The ground-state spin of Mn₈ as a cubane with a dangling site on each vertex

Sites 1, 2, 3, 4 are Mn²⁺ (s = 5/2); sites 5, 6, 7, 8 are Mn³⁺ (s = 2). H = Σ J Sᵢ·Sⱼ over 10 bonds (model values, cm⁻¹):
J = 6 on 1–2, 1–3, 1–4
J = 4 on 2–3, 2–4, 3–4
J = 2 on 1–5, 2–6, 3–7, 4–8
Without diagonalizing, which total spin from 0 to 18 has the least energy E(S)? M is the total Sᶻ.

Bounds, including those in the coupled state's steps, are rounded outwards (lower ones down, upper ones up). Differences and the percentage come from the printed bounds.

Lieb–Mattis fails on the loop 1–2–3–1, with its 3 antiferromagnetic bonds. A best collinear state turns 3, 4, 5, 6 down and frustrates 1–2, 3–4, for an energy −227.5 + 2×62.5 = −102.5 and |M| = 0.

S(A) sums the spins on the sites A, and a ⊗ b → c gives the sizes of two spins and of their sum. In a coupled state Sᵢ acts as gᵢS(A) (projection theorem), with g = 1 at first. Joining A to B adds the energy K times the product S(A)·S(B), where K = Σ J gᵢgⱼ over the bonds between them:
  Align S(1,7) to 9/2: g = 4/9 for s = 2 and 5/9 for s = 5/2.
  Align S(2,8) to 9/2: g = 4/9 for s = 2 and 5/9 for s = 5/2.
  S(2,8) with S₆, 9/2 ⊗ 2 → 5/2: product (8.75 − 24.75 − 6)/2 = −11, K = 2×(5/9) = 10/9, energy −110/9; g scales by (24.75 − 11)/8.75 = 11/7 and −4/7.
  S(2,6,8) with S₄, 5/2 ⊗ 5/2 → 1: product (2 − 8.75 − 8.75)/2 = −7.75, K = 4×(55/63) + 2×(44/63) = 44/9, energy −341/9; g scales by 1/2 and 1/2.
  S(2,4,6,8) with S₅, 1 ⊗ 2 → 3: product (12 − 2 − 6)/2 = 2, K = 0, energy 0; g scales by (2 + 2)/12 = 1/3 and 2/3.
  S(1,7) with S₃, 9/2 ⊗ 5/2 → 2: product (6 − 24.75 − 8.75)/2 = −13.75, K = 6×(5/9) + 2×(4/9) = 38/9, energy −1045/18; g scales by (24.75 − 13.75)/6 = 11/6 and −5/6.
  S(1,3,7) with S(2,4,5,6,8), 2 ⊗ 3 → 1: product (2 − 6 − 12)/2 = −8, K = 6×(55/378)×(55/54) + 6×(1/6)×(55/54) + 2×(2/3)×(55/54) + 4×(−5/6)×(55/378) + 4×(−5/6)×(1/6) = 3785/1701, energy < −17.80.
So min E ≤ −110/9 − 341/9 − 1045/18 − 17.80 < −125.96, with S = 1. A matrix-product state certifies E(0) ≤ −131.12. Any sector with a lower bound above that is out.

Split H − 17M into solvable pieces, whose minima add up to a lower bound. M′ is a piece's own M:
  2 S₁·S₅ − 4M′ is least at 5/2 ⊗ 2 → 3/2: 2×(−5.5) − 4×(3/2) = −17
  2 S₂·S₆ − 7M′ is least at 5/2 ⊗ 2 → 5/2: 2×(−3) − 7×(5/2) = −23.5; likewise S₃·S₇ and S₄·S₈
  S(1,2,3)² − 3M′ is least at spin 1/2: 0.75 − 3×(1/2) = −0.75; likewise S(1,2,4)² and S(1,3,4)²
  S(1,2,3,4)² − 4M′ is least at spin 1: 2 − 4×1 = −2
Bonds in several pieces get their full J: 3×2 = 6 on 1–2; 2×2 = 4 on 2–3 (and bonds equivalent by symmetry). The pieces' fields total 2×4 + 3×3 = 17 on 1; 7 + 4 + 2×3 = 17 on 2, 3, 4; 4 on 5; 7 on 6, 7, 8. The field missing on single spins costs at most 13×2 + 3×10×2 = 86. Subtract the squares' s(s+1) terms, 113.75. The sum is −17 − 3×23.5 − 3×0.75 − 2 − 86 − 113.75 = −291.5, so at M = S, E(S) ≥ −291.5 + 17S. That reaches −131.12 at S ≈ 9.43, and excludes S ≥ 10.

A moment bound minimizes ⟨H⟩ requiring only ⟨O†O⟩ ≥ 0 for spin polynomials O of a given degree (at degree 3, scalars and vectors on connected sites), and that S² acts as S(S+1) in the moments used. Optimality adds two facts about a sector's lowest state: ⟨[H, Sᵢ·Sⱼ×Sₖ]⟩ = 0, and ⟨[O, [H, O]]⟩ ≥ 0 for O = Σ c Sᵢ·Sⱼ. Certified bounds on E(S) (costs are for S = 0), with a dash where one wasn't run:
S | multiplets | degree 1 (9 moments, <0.1 s) ≥ | degree 2 (100, <0.1 s) ≥ | + optimality (100, 0.1 s) ≥ | + degree 3 (282, 0.3 s) ≥ | trial ≤
0 | 1650 | −149.81 | −133.13 | −132.94 | −131.64 | −131.12
1 | 4735 | −149.29 | −132.99 | −132.74 | −131.56 | −130.78
2 | 7221 | −148.08 | −131.95 | −131.63 | −130.40 | –
3 | 8844 | −146.22 | −130.19 | – | – | –
4 | 9500 | −143.65 | −127.65 | – | – | –
5 | 9250 | −140.31 | −124.20 | – | – | –
6 | 8290 | −136.09 | −119.64 | – | – | –
7 | 6890 | −130.84 | – | – | – | –
8 | 5326 | −124.41 | – | – | – | –
9 | 3829 | −116.63 | – | – | – | –
The spins not listed are already excluded.

Degree 1 removes S = 7, 8 and 9; degree 2 removes S = 3 to 6; optimality removes none; degree 3 removes S = 2. E(0) is enclosed to 0.52 cm⁻¹ (0.40% of 131.12). The bounds don't decide between S = 0 and 1. The trial energy for S = 1 is 0.34 cm⁻¹ above that for 0, and E(1) is enclosed to 0.78.

Uncertified, symmetrized ⟨Sᵢ·Sⱼ⟩ at S = 0 in the last relaxation (trial state in brackets), for one bond of each symmetry class: −3.71 (−3.67) on 1–2, −5.55 (−5.59) on 1–5, −1.34 (−1.34) on 2–3, −6.30 (−6.30) on 2–6.